Weighted clusters for the spin-1/2 ring-exchange model on the doubled simple cubic lattice, J = (1, 0.8), K = −0.2

Spins 1/2 sit on the infinite doubled simple cubic lattice (two copies, or layers, joined site by site). Its 3D cell has two sites (A1, A2), and A1(1,0,0) is A1 shifted by (1,0,0) cells. Each cell's seven bonds form two symmetry classes:
class 1, J₁ = 1: A1–A1(1,0,0), A1–A1(0,1,0), A1–A1(0,0,1), A2–A2(1,0,0), A2–A2(0,1,0), A2–A2(0,0,1) (in a layer, making separate nets)
class 2, J₂ = 0.8: A1–A2 (rungs, making dimers)
H = Σ J Sᵢ·Sⱼ + K Σ R counts each bond once, with K = −0.2 and ħ = 1. Each cell has a term R on the rings A1–A1(0,0,1)–A1(0,1,1)–A1(0,1,0), A1–A1(0,0,1)–A1(1,0,1)–A1(1,0,0), A1–A1(0,1,0)–A1(1,1,0)–A1(1,0,0), A2–A2(0,0,1)–A2(0,1,1)–A2(0,1,0), A2–A2(0,0,1)–A2(1,0,1)–A2(1,0,0) and A2–A2(0,1,0)–A2(1,1,0)–A2(1,0,0). It is the cyclic permutation of the four spins plus its inverse. Bound the ground-state energy per site, e.

Bounds are rounded outwards (lower ones down, upper ones up). Unless stated otherwise, gaps and percentages come from the printed numbers.

Let c₁, c₂ be the means of ⟨S·S⟩ over each class and r that of ⟨R⟩ over the rings. Then e = 3c₁ + 0.4 c₂ − 0.6 r. One bond has S·S = −3/4, 1/4 at total spin 0, 1, with levels −0.75, 0.25 in class 1; −0.6, 0.2 in class 2. R lies between −2 and 2. Term by term, e ≥ −3 × 0.75 − (1/2) × 0.6 − 3 × 0.4 = −3.7500.

Any state bounds e from above. These repeat a unit along the given cell vectors, perhaps with commuting or disjoint gates on top, so that interval arithmetic can evaluate them on the infinite lattice.
optimized unit | repeated by | e ≤
four unentangled spins | (1,1,0) (1,0,1) (0,1,1) | −0.85 + 10⁻⁶
one 16-site cluster | (2,0,0) (0,2,0) (0,0,2) | −0.9720
one 16-site cluster joined by four 4-site gates | (2,0,0) (0,2,0) (0,0,2) | −1.0296

For Anderson's cluster bound, spread one cell's total couplings, 6 for c₁, 0.8 for c₂ and −1.2 for r, over the matching terms in a cluster, to make an operator W. Averaged over its symmetry copies, ⟨W⟩ = 2e in the ground state, so e ≥ λ/2 for its lowest eigenvalue λ. The weights can be tuned, and other terms added with weights that cancel over equivalent places, since neither changes that average. These are six of 21 clusters tried with tuned weights, each the best trade-off of bound and simplicity in its size range, except V, picked as a weaker contrast:
I, a class-1 square with one of its 20 neighbours: A1, A1(1,0,0), A1(1,1,0), A1(0,1,0), A2(0,1,0)
II, a class-1 square with five of its 20 neighbours: A1, A1(1,0,0), A1(1,1,0), A1(0,1,0), A2(0,1,0), A2, A2(1,1,0), A1(0,1,1), A1(0,1,−1)
III, a class-1 bond with nine of its twelve neighbours: A1, A1(1,0,0), A2, A1(0,1,0), A1(0,−1,0), A1(0,0,1), A1(0,0,−1), A1(1,1,0), A1(1,−1,0), A1(1,0,1), A1(1,0,−1)
IV, A1 with its seven neighbours and four further sites: A1, A1(−1,0,0), A1(1,0,0), A2, A1(0,1,0), A1(0,−1,0), A1(0,0,1), A1(0,0,−1), A1(−1,1,0), A1(−1,−1,0), A1(−1,0,1), A1(−1,0,−1)
V, a class-1 bond with ten of its twelve neighbours: A1, A1(1,0,0), A2, A2(1,0,0), A1(0,1,0), A1(0,−1,0), A1(0,0,1), A1(0,0,−1), A1(1,1,0), A1(1,−1,0), A1(1,0,1), A1(1,0,−1)
VI, a class-1 bond with its twelve neighbours and two further sites: A1, A1(1,0,0), A2, A2(1,0,0), A1(−1,0,0), A1(2,0,0), A1(−2,0,0), A1(3,0,0), A1(0,1,0), A1(0,−1,0), A1(0,0,1), A1(0,0,−1), A1(1,1,0), A1(1,−1,0), A1(1,0,1), A1(1,0,−1)

The table has certified lower bounds on e, with the number of free weights in brackets. The gap is from a row's best bound to the best trial state's energy, relative to 0.8796, that state's depth below the infinite-temperature energy −0.15.
cluster | sites | bonds by class | equal weights | tuned weights | added pair terms | added four-site terms | gap | seconds
I | 5 | 4+1 | −2.7108 | −2.7066 (1) | −2.7066 (2) | none free | 191% | <0.1
II | 9 | 8+3 | −2.3747 | −1.9268 (4) | −1.7347 (12) | −1.7174 (70) | 78% | 0.6
III | 11 | 13+1 | −1.9358 | −1.4168 (3) | −1.4019 (8) | −1.3731 (73) | 39% | 4
IV | 12 | 14+1 | −1.8675 | −1.3464 (4) | −1.3182 (13) | −1.2695 (142) | 27% | 25
V | 12 | 14+2 | −2.0110 | −1.4154 (3) | −1.3987 (5) | −1.3720 (28) | 39% | 2
VI | 16 | 18+2 | −2.0017 | −1.3378 (5) | −1.3037 (15) | not run | 31% | 15
On IV, tuned weights close 62% of the gap from −1.8675, added pair terms 3.4% and added four-site terms 5.8%.

Number the sites of IV from 1 to 12. Each row's terms share its weight evenly.
for | terms | equal weight | mean in a ground state of that W | tuned weight
c₁ | 1–2 | 3/7 | −0.545 | 0.7
c₁ | 1–3 | 3/7 | −0.082 | 1.31
c₁ | 1–5, 1–6, 1–7, 1–8 | 12/7 | −0.187 | 4.5
c₁ | 2–9, 2–10, 2–11, 2–12 | 12/7 | −0.192 | 0.28
c₁ | 5–9, 6–10, 7–11, 8–12 | 12/7 | −0.698 | −0.79
c₂ | 1–4 | 0.8 | −0.119 | 0.8
r | 2–9–5–1, 2–11–7–1, 10–2–1–6, 12–2–1–8 | −1.2 | 1.269 | −1.2
Equal weights let c₁ be −0.698 on 5–9 but −0.082 on the equivalent 1–3. Tuning gives these two terms the weights −0.20 and 1.3, and both means become −0.292 in a mixture of the tuned W's lowest states. For total Sᶻ = 0, 1, 2, 3, 4, W's lowest levels are −2.6928, −2.6928, −2.6922, −2.6922, −2.6922, and no other sector goes below the least of them. With these rounded weights, interval Cholesky factorization proves W ≥ −2.6928, so e ≥ −1.3464.

That optimum still tells apart operators that the lattice makes equivalent. Added terms equalize the sets (a), (b) and (c) in turn, each the best of up to four tried, using eight of the nine further free weights.
set | added terms | mean just before its turn | weight
(a) | S·S on 2–4 | 0.177 | −0.713
(a) | S·S on 3–4 | 0.247 | 0.237
(a) | S·S on 4–5, 4–6, 4–7, 4–8 | 0.236 | 0.476
(b) | S·S on 1–9, 1–10, 1–11, 1–12 | 0.196 | −0.093
(b) | S·S on 2–5, 2–6, 2–7, 2–8 | 0.199 | −0.536
(b) | S·S on 3–5, 3–6, 3–7, 3–8 | 0.238 | 0.779
(b) | S·S on 5–7, 5–8, 6–7, 6–8 | 0.227 | 0.386
(b) | S·S on 9–11, 9–12, 10–11, 10–12 | 0.227 | −0.536
(c) | S·S on 2–3 | 0.155 | −0.384
(c) | S·S on 5–6, 7–8 | 0.215 | 0.276
(c) | S·S on 9–10, 11–12 | 0.215 | 0.108
The seven earlier weights are now 0.58, 1.32, 4.646, 0.189, −0.735, 0.8, −1.2. With this rounding, W ≥ −2.6370, so e ≥ −1.3185, a gain of 0.0279. With unrounded weights, the three steps bring 34%, 47% and 19% of the gain. The table's −1.3182 comes from a separate certificate, with all 13 free weights tuned to seven decimals.

The best lower bound is the table's entry for IV with added four-site terms, whose certificate isn't printed. So −1.2695 ≤ e ≤ −1.0296, which is 0.1796 to 0.4195 below the unentangled state's −0.85. Diagonalizing 20 sites with periods (2,−1,0) (1,2,0) (1,0,2) gives an uncertified −0.8539, which the upper bound rules out for the infinite lattice.
uncertified mean | optimum of cluster IV | best trial state | difference × coefficient in e
c₁ | −0.2912 | −0.2847 | 0.0195
c₂ | −0.2047 | −0.2384 | −0.0135
r | 0.5235 | 0.1335 | 0.2340
The last column adds up to 0.2400, which differs from cluster IV's gap of 0.2399 owing to rounding.

Retuning cluster IV, without added terms, at other values of K gives these bounds, beside its uncertified means:
K | e ≥ | c₁ | c₂ | r
−0.8 | −4.1778 | 0.25 | −0.34 | 1.99
−0.6 | −2.9828 | 0.25 | −0.36 | 1.99
−0.4 | −1.9313 | −0.14 | −0.20 | 1.19
0 | −1.0942 | −0.33 | −0.30 | 0.11
0.2 | −1.3785 | −0.23 | −0.22 | −1.01
0.6 | −2.9845 | −0.13 | −0.11 | −1.41
Used as a trial state at another K, the original ground state has energy e + (3r)(K + 0.2), which can't be below that row's bound. Since e ≤ −1.0296, K = 0 gives r ≥ (−1.0942 + 1.0296)/0.6 ≥ −0.108 and K = −0.4 gives r ≤ (−1.9313 + 1.0296)/(−0.6) ≤ 1.503.